A donor with 29 nuclei, in a field

An electron spin 1/2 has H = 300 Sᶻ + Σ A S·I (model values, MHz) with 1 × ²⁰⁹Bi (I = 9/2, A = 40), 4 × ²⁹Si (I = 1/2, A = 30) and 24 × ²⁹Si (I = 1/2, A = 1). Bound the lowest energy E at M = Sᶻ + Σ Iᶻ = −11, 0 and 9.

Bounds are rounded outwards (lower ones down, upper ones up), and the pieces' minima and the coefficients in Hψ/ψ are rounded down. Gains and percentages come from the printed bounds.

A star of bonds has no sign problem, so by Perron–Frobenius each group's total spin K is maximal in the lowest state, K = (9/2, 2, 12). Give each a piece A S·K + βSᶻ − μm, with m = Sᶻ + Kᶻ. These sum to H − μM if Σβ = 300 + 2μ, and then E ≥ μM + the sum of their minima. Their lower Breit–Rabi levels are −A/4 − μm − ½√(A²(K+½)² + 2Aβm + β²), or AK/2 ± β/2 − μm in the stretched states m = ±(K+½). With μ = 0, β = (175, 123, 2) gives E ≥ −187.923 − 96.697 − 7.431 = −292.051 at every M.

Barta's bound is E ≥ min Hψ/ψ for any ψ > 0, with the off-diagonal elements made negative. View a group as 2K qubits with n up, and take ψ = Π zⁿ. To the diagonal energy, flip-flops add −Σ|A|z(2K − n)/2 with the electron up, and −Σ|A|n/(2z) with it down.

M = −11. The basis state Sᶻ = −1/2, Kᶻ = (7/2, −2, −12) gives E ≤ −(300 + 40×7/2 − 30×2 − 1×12)/2 = −184. With μ = −12 the minima are:
  A = 40, β = 178, at m = 1: −10 + 12 − ½√(200² + 14240 + 178²) ≥ −144.564
  A = 30, β = 97, at m = −1/2: −7.5 − 6 − ½√(75² − 2910 + 97²) ≥ −68.555
  A = 1, β = 1, at m = −25/2 (stretched): 6 − 0.5 − 150 ≥ −144.500
So E ≥ −144.564 − 68.555 − 144.500 + 132 = −225.619. With z = (1.5, 0.817, 0.0152), Hψ/ψ is at least:
  electron up, Σn = 7: −295.203 + 50n₁ + 27.255n₂ + 0.507n₃, least at (0, 0, 7): −291.654
  electron down, Σn = 8: −24 − 33.334n₁ − 33.36n₂ − 33.395n₃, least at (0, 0, 8): −291.16
So E ≥ −291.654 by Barta. Diagonalizing 65 states certifies [−217.230, −217.229], with ⟨Kᶻ⟩ ≈ (1.54, −0.15, −12.00).

M = 0. The basis state Sᶻ = −1/2, Kᶻ = (9/2, 2, −6) gives E ≤ −(300 + 40×9/2 + 30×2 − 1×6)/2 = −267. With μ = −0.6 the minima are:
  A = 40, β = 153, at m = 4: −10 + 2.4 − ½√(200² + 48960 + 153²) ≥ −175.208
  A = 30, β = 112, at m = 3/2: −7.5 + 0.9 − ½√(75² + 10080 + 112²) ≥ −90.638
  A = 1, β = 33.8, at m = −15/2: −0.25 − 4.5 − ½√(12.5² − 507 + 33.8²) ≥ −18.819
So E ≥ −175.208 − 90.638 − 18.819 = −284.665. With z = (1.8, 1.8, 1.8), Hψ/ψ is at least:
  electron up, Σn = 18: −429.6 + 56n₁ + 42n₂ + 1.4n₃, least at (0, 0, 18): −404.4
  electron down, Σn = 19: −24 − 31.112n₁ − 23.334n₂ − 0.778n₃, least at (9, 4, 6): −402.012
So E ≥ −404.4 by Barta. Diagonalizing 100 states certifies [−275.6951, −275.6950], with ⟨Kᶻ⟩ ≈ (4.48, 2.00, −6.00).

M = 9. The basis state Sᶻ = −1/2, Kᶻ = (9/2, 2, 3) gives E ≤ −(300 + 40×9/2 + 30×2 + 1×3)/2 = −271.5. With μ = −0.4 the minima are:
  A = 40, β = 159.2, at m = 4: −10 + 1.6 − ½√(200² + 50944 + 159.2²) ≥ −178.906
  A = 30, β = 114, at m = 3/2: −7.5 + 0.6 − ½√(75² + 10260 + 114²) ≥ −91.873
  A = 1, β = 26, at m = 9/2: −0.25 + 1.8 − ½√(12.5² + 234 + 26²) ≥ −14.777
So E ≥ −178.906 − 91.873 − 14.777 − 3.6 = −289.156. With z = (2.23, 3.31, 128), Hψ/ψ is at least:
  electron up, Σn = 27: −2112 + 64.6n₁ + 64.65n₂ + 64.5n₃, least at (3, 0, 24): −370.2
  electron down, Σn = 28: −24 − 28.969n₁ − 19.532n₂ − 0.504n₃, least at (9, 4, 15): −370.409
So E ≥ −370.409 by Barta. Diagonalizing 84 states certifies [−280.0718, −280.0717], with ⟨Kᶻ⟩ ≈ (4.48, 2.00, 3.01).

Each bound's distance from the upper end of E's enclosure, relative to that end's gain below the basis state. The last two bounds optimize a log ψ that is quadratic in the n's:
M | gain | pieces | Barta | quadratic, lower | quadratic, upper
−11 | 33.229 | 25% | 224% | −217.51 (0.85%) | −217.228 (<0.01%)
0 | 8.695 | 103% | 1480% | −280.01 (50%) | −275.6948 (<0.01%)
9 | 8.5717 | 106% | 1054% | −284.12 (47%) | −280.0714 (<0.01%)